Is there a complete gap above band 4 of a tetragonal lattice with space group P4/ncc?

An atom in the infinite continuum has H = −∇² + V with

V = −4 (sin x sin 2z + sin y sin 2z) − 4 (sin 2x cos y sin z − cos x sin 2y sin z).

The coordinates are the phases bᵢ·r of the cell's reciprocal basis, so ∇² = ∂x² + ∂y² + 0.75∂z², with energies in units of ħ²b₁²/2m. Reciprocal vectors G = (h, j, l) have integer entries, and |G|² = h² + j² + 0.75l². Bound Δ = min E₅(k) − max E₄(k), over the whole Brillouin zone of the primitive cell.

Bounds are rounded outwards (lower ones down, upper ones up), and squared distances are rounded up. Percentages and bounds on Δ come from the printed numbers, unless marked “before rounding” or “by slope”.

Term by term V ≥ −(4×2 + 4×2) = −16, and subdividing the cell proves V ≥ v = −8.01. Treated as separate oscillators (uncertified), the wells give Δ ≈ 1.8.

well at (in units of π) | per primitive cell | V | curvatures κ | quanta √(2κ) | lowest level
(1/2, 1/2, 1/4) | 4 | −8.00 | 4.00, 4.00, 24.0 | 2.83, 2.83, 6.93 | −1.71
(1.11, 0.26, 0.37) | 16 | −6.19 | 0.530, 13.6, 19.5 | 1.03, 5.22, 6.24 | 0.06

Symmetry and time reversal leave 1/16 of the zone, a polyhedron with corners Γ = (0, 0, 0), Z = (0, 0, 1/2), X = (1/2, 0, 0), R = (1/2, 0, 1/2), M = (1/2, 1/2, 0) and A = (1/2, 1/2, 1/2), where |k|² ≤ 11/16. Plane waves up to a cutoff give upper bounds. On the rest H(k) ≥ d(G) = (|G| − |k|max)² − 8.01. If every d exceeds −0.8, subtracting Σ V|G⟩⟨G|V/(d + 0.8) over them (Schur) gives a lower matrix, whose levels below −0.8 are lower bounds at every k. Where a coarse search puts the edges, the two matrices give:

G² up to | waves | least d | E₄ at Z | E₅ at M
3 | 29 | (√4 − 0.829)² − 8.01 ≈ −6.6 | ≤ 0.19, no lower bound | ≤ 0.13, no lower bound
5.75 | 81 | (√6.75 − 0.829)² − 8.01 ≈ −4.9 | ≤ −1.25, no lower bound | ≤ −0.57, no lower bound
9.75 | 147 | (√10 − 0.829)² − 8.01 ≈ −2.6 | ≤ −2.07, no lower bound | ≤ −1.06, no lower bound
14.75 | 277 | (√15.75 − 0.829)² − 8.01 ≈ 1.8 | [−2.65, −2.36] | [−1.56, −1.18]
20 | 455 | (√20.75 − 0.829)² − 8.01 ≈ 5.9 | [−2.456, −2.418] | [−1.280, −1.238]

With 455 waves, the symmetry points and corners show that Δ ≤ −1.23 + 2.45 = 1.22:

k | levels for V = 0 | lower bands, roughly | E₄ | E₅
Γ | 0, 3/4 (×2), 1 (×4) | −2.6, −2.5, −2.4 | [−2.45, −2.42] | [−1.13, −1.09]
Z | 3/16 (×2), 19/16 (×8) | −2.5, −2.5, −2.4 | [−2.46, −2.41] | [−1.08, −1.03]
X | 1/4 (×2), 1 (×4) | −2.5, −2.5, −2.5 | [−2.52, −2.45] | [−1.05, −1.00]
R | 7/16 (×4), 23/16 (×8) | −2.5, −2.5, −2.5 | [−2.51, −2.45] | [−1.03, −0.96]
M | 1/2 (×4), 5/4 (×8) | −2.5, −2.5, −2.4 | [−2.52, −2.44] | [−1.28, −1.23]
A | 11/16 (×8) | −2.5, −2.5, −2.5 | [−2.51, −2.44] | [−1.22, −1.14]

In between, use that H(k) − |k|² is affine in k. Cut the domain into eight cells and freeze the four lowest states of each centre. Their top Ritz value is at least E₄ and convex in k, so the corners prove E₄ ≤ −2.26:

corners (worst 6 cells) | top Ritz value there
Γ, X, R, (1/4, 1/4, 1/4) | −2.26, −2.37, −2.33, −2.39
Γ, Z, R, (1/4, 1/4, 1/4) | −2.29, −2.34, −2.31, −2.39
(1/4, 1/4, 1/4), X, R, A | −2.39, −2.33, −2.39, −2.31
(1/4, 1/4, 1/4), X, M, A | −2.40, −2.32, −2.37, −2.33
(1/4, 1/4, 1/4), Z, R, (1/4, 1/4, 1/2) | −2.39, −2.32, −2.37, −2.42
Γ, X, (1/4, 1/4, 0), (1/4, 1/4, 1/4) | −2.32, −2.36, −2.42, −2.39

For E₅, cut the domain afresh, and in each cell add to the lower matrix a large multiple of the projector on the centre's four lowest states. That has rank four, so the least eigenvalue μ is still at most E₅. For any point c, μ − |k − c|² is concave in k, so its least value at the corners bounds the whole cell. With rounded entries this gives E₅ ≥ −1.37:

corners (worst 6 cells) | μ there | c | squared distance to c | least difference
(1/4, 1/4, 0), X, M, (1/4, 1/4, 1/4) | −1.23, −1.10, −1.36, −1.21 | (0.48, 0.48, 0.02) | 0.11, 0.24, 0.01, 0.15 | −1.37
(1/4, 1/4, 1/4), X, M, A | −1.21, −1.10, −1.32, −1.24 | (0.5, 0.47, 0.14) | 0.12, 0.24, 0.02, 0.10 | −1.34
(1/4, 1/4, 1/4), X, R, A | −1.23, −1.07, −1.04, −1.28 | (0.48, 0.37, 0.37) | 0.08, 0.24, 0.15, 0.03 | −1.31
(1/4, 1/4, 1/4), (1/4, 1/4, 1/2), R, A | −1.20, −1.16, −1.07, −1.28 | (0.43, 0.43, 0.43) | 0.09, 0.07, 0.20, 0.02 | −1.30
Γ, X, R, (1/4, 1/4, 1/4) | −1.23, −1.08, −1.06, −1.23 | (0.15, 0.08, 0.15) | 0.05, 0.15, 0.23, 0.05 | −1.29
Γ, X, (1/4, 1/4, 0), (1/4, 1/4, 1/4) | −1.21, −1.12, −1.23, −1.21 | (0.16, 0.13, 0.07) | 0.05, 0.14, 0.03, 0.05 | −1.26

Conversely, E₄ ≥ −2.45 at Γ and E₅ ≤ −1.238 at M, so Δ ≤ 1.212. The slack is the distance to that, as a share of its size. Now bisect the worst cell repeatedly, each half keeping its parent's bound if that is better. Here the corner values and distances aren't rounded. For comparison, the last column uses only that √(E + 8.01) has slope at most 1 in k, with at least as many cells.

cells | max E₄ ≤ | min E₅ ≥ | Δ ≥ | slack | time | Δ ≥, by slope
3 + 3 | −2.19 | −1.47 | 0.72 | 41% | 0.5 s | −3.39
8 + 8 | −2.26 | −1.36 | 0.90 | 26% | 1.8 s | −2.33
40 + 40 | −2.38 | −1.29 | 1.09 | 10% | 9.2 s | −0.97

So 1.09 ≤ Δ ≤ 1.212, and the gap is complete. Before rounding, the cutoff's uncertainty in the two levels behind the upper bound makes up 64% of this interval. The cells that could still hold the edges are too spread out to locate them. The oscillator estimate is about 1.5 to 1.7 times the gap.

The same proof at other depths gives:

V scaled by | max E₄ | min E₅ | Δ
0.25 | [0.69, 0.71] | [0.46, 0.48] | [−0.25, −0.21]
0.5 | [−0.21, −0.18] | [0.02, 0.05] | [0.20, 0.26]
0.75 | [−1.26, −1.24] | [−0.54, −0.51] | [0.70, 0.75]
1 | [−2.45, −2.38] | [−1.29, −1.238] | [1.09, 1.212]

The gap opens between 0.25 and 0.5 times this depth.